A particle in a polyomino of 21 squares

· · A B C ·
D E F G · ·
H I J K L M
N O P Q R S
· T · · U ·

A to U are unit squares. Bound the lowest eigenvalue λ of the continuum −∇² in the lettered region, with ψ = 0 on its walls. How is the kinetic energy shared between the directions?

Bounds, including the ranges in percent, are rounded outwards (lower ones down, upper ones up). Gaps and those ranges come from the printed bounds.

Enlarging the region lowers λ, so the enclosing 6×5 box gives λ ≥ π²(1/36 + 1/25) ≥ 0.6689. Rounding it into a disc of the same area 21 also lowers it (Faber–Krahn), so λ ≥ 2.4048²π/21 ≥ 0.8651. Along a wall-to-wall chord of length ℓ, the kinetic energy is at least π²/ℓ² per unit probability. Summed over the axis-parallel chords through a point, 1/ℓ² is 1/36 + 1/16 = 13/144 in I, J, K, O, P and Q; 1/16 + 1/16 = 1/8 in E, F and G; 1/36 + 1/9 = 5/36 in H, L, N and R; 1/16 + 1/9 = 25/144 in A, B and D; 1/36 + 1/4 = 5/18 in M and S; 1/16 + 1 = 17/16 in T; and no less in C and U. So λ ≥ 13π²/144 ≥ 0.8910.

The inscribed 4×3 rectangle DEFGHIJKNOPQ gives λ ≤ 25π²/144 ≤ 1.714. A better trial state mixes the normalized ground states of three rectangles, each extended by zero: u₁ on DEFGHIJKNOPQ (4×3, level 1.714), u₂ on HIJKLMNOPQRS (6×2, level 2.742) and u₃ on ABFGJKPQ (2×4, level 3.085). Where they overlap, (∫uᵢuⱼ, ∫∇uᵢ·∇uⱼ) is (0.656, 0.900) for u₁u₂; (0.534, 0.660) for u₁u₃; (0.429, 0.384) for u₂u₃. These are rounded to the safe side, and ψ = 5u₁ + u₂ + u₃ has ∫ψ² ≥ 39.758 and ∫|∇ψ|² ≤ 65.045, so λ ≤ 1.637.

Hersch's method gives each shared edge its own number p, and adds p∫ψ² over that edge to the energy on one side and −p∫ψ² on the other, which changes nothing in total. Each square then separates into intervals with these Robin coefficients at their ends (∞ at walls), and λ is at least the lowest square's level. The table gives each interval's two coefficients and its ground state, with rounded constants and coordinates measured within the square, and adds up the exact levels, each rounded down.

square | x ends: ground state | y ends: ground state | level ≥
A | (∞, 0.5): sin(1.84x) | (−1.6, ∞): sinh(1.43(1−y)) | 3.373 − 2.031 = 1.342
B | (−0.5, 2.93): sin(0.724(1−x) + 0.24) | (−0.71, ∞): sin(0.906(1−y)) | 0.524 + 0.821 = 1.345
C | (−2.93, ∞): sinh(2.91(1−x)) | (∞, ∞): sin(πy) | −8.485 + 9.869 = 1.384
D | (∞, −0.89): sin(0.568x) | (−0.63, ∞): sin(1.02(1−y)) | 0.322 + 1.031 = 1.353
E | (0.89, −0.54): sinh(0.342x + 0.41) | (−0.45, ∞): sin(1.22(1−y)) | −0.118 + 1.479 = 1.361
F | (0.54, 0.36): cos(0.911x − 0.53) | (−0.33, 1.6): sin(0.718(1−y) + 0.42) | 0.830 + 0.515 = 1.345
G | (−0.36, ∞): sin(1.30(1−x)) | (−0.62, 0.71): sinh(0.583(1−y) + 1.2) | 1.692 − 0.341 = 1.351
H | (∞, −0.87): sin(0.616x) | (0.44, 0.63): cos(0.987y − 0.42) | 0.380 + 0.974 = 1.354
I | (0.87, −0.17): cos(0.667x − 0.92) | (0.52, 0.45): cos(0.946y − 0.50) | 0.445 + 0.895 = 1.340
J | (0.17, 0.37): cos(0.713x − 0.23) | (0.58, 0.33): cos(0.913y − 0.57) | 0.508 + 0.833 = 1.341
K | (−0.37, 1.27): sin(0.574(1−x) + 0.42) | (0.49, 0.62): cos(1.01y − 0.45) | 0.329 + 1.011 = 1.340
L | (−1.27, 1.15): cosh(1.28(1−x) + 1.5) | (0.28, ∞): sin(1.73(1−y)) | −1.640 + 2.996 = 1.356
M | (−1.15, ∞): sinh(0.681(1−x)) | (−0.31, ∞): sin(1.34(1−y)) | −0.464 + 1.806 = 1.342
N | (∞, −1.05): sinh(0.389x) | (∞, −0.44): sin(1.23y) | −0.152 + 1.503 = 1.351
O | (1.05, 0.08): cos(0.931x − 0.85) | (2.93, −0.52): sin(0.696y + 0.23) | 0.866 + 0.484 = 1.350
P | (−0.08, 0.3): cos(0.427x + 0.19) | (∞, −0.58): sin(1.08y) | 0.182 + 1.159 = 1.341
Q | (−0.3, 0.38): sinh(0.182(1−x) + 0.52) | (∞, −0.49): sin(1.18y) | −0.034 + 1.382 = 1.348
R | (−0.38, 1.51): sin(0.633(1−x) + 0.40) | (2.93, −0.28): sin(0.970y + 0.32) | 0.400 + 0.941 = 1.341
S | (−1.51, ∞): sinh(1.30(1−x)) | (∞, 0.31): sin(1.75y) | −1.696 + 3.050 = 1.354
T | (∞, ∞): sin(πx) | (∞, −2.93): sinh(2.91y) | 9.869 − 8.485 = 1.384
U | (∞, ∞): sin(πx) | (∞, −2.93): sinh(2.91y) | 9.869 − 8.485 = 1.384

Hence λ ≥ 1.340, set by I and K. Subdividing tightens this. Each row below uses the optimal p on its grid for the lower bound, and Rayleigh–Ritz with piecewise biquadratic functions for the upper one. Graded parts grow as 1:3:5:… from both ends.

parts per side | numbers p | functions | lower | upper | gap/upper | time
1 | 29 | 59 | 1.345 | 1.442 | 6.7% | 9 ms
2 equal | 142 | 285 | 1.379 | 1.431 | 3.6% | 20 ms
4 equal | 620 | 1241 | 1.402 | 1.427 | 1.8% | 70 ms
8 equal | 2584 | 5169 | 1.414 | 1.426 | 0.84% | 0.3 s
8 graded | 2584 | 5169 | 1.4187 | 1.4242 | 0.39% | 0.3 s
16 graded | 10544 | 21089 | 1.4224 | 1.4240 | 0.11% | 1.4 s

The certificate's 1.340 closes 84% of the gap between the chords' 0.8910 and the upper bound 1.4240.

Let T be the ground state's kinetic energy along the x axis. Multiplying that term by t is the same as dividing lengths along the axis by √t, and the new level is at most 1.4240 + (t − 1)T.

t | lower | upper | hence
0.25 | 0.9276 | 0.9295 | T ≤ 0.662
0.64 | 1.2134 | 1.2159 | T ≤ 0.585
0.81 | 1.3157 | 1.3183 | T ≤ 0.570
1.21 | 1.5304 | 1.5332 | T ≥ 0.506
1.44 | 1.6427 | 1.6456 | T ≥ 0.497
4 | 2.6611 | 2.6650 | T ≥ 0.412

With 1.4224 ≤ λ ≤ 1.4240, T is 35% to 41% of λ along x (the best trial state has 37.7%).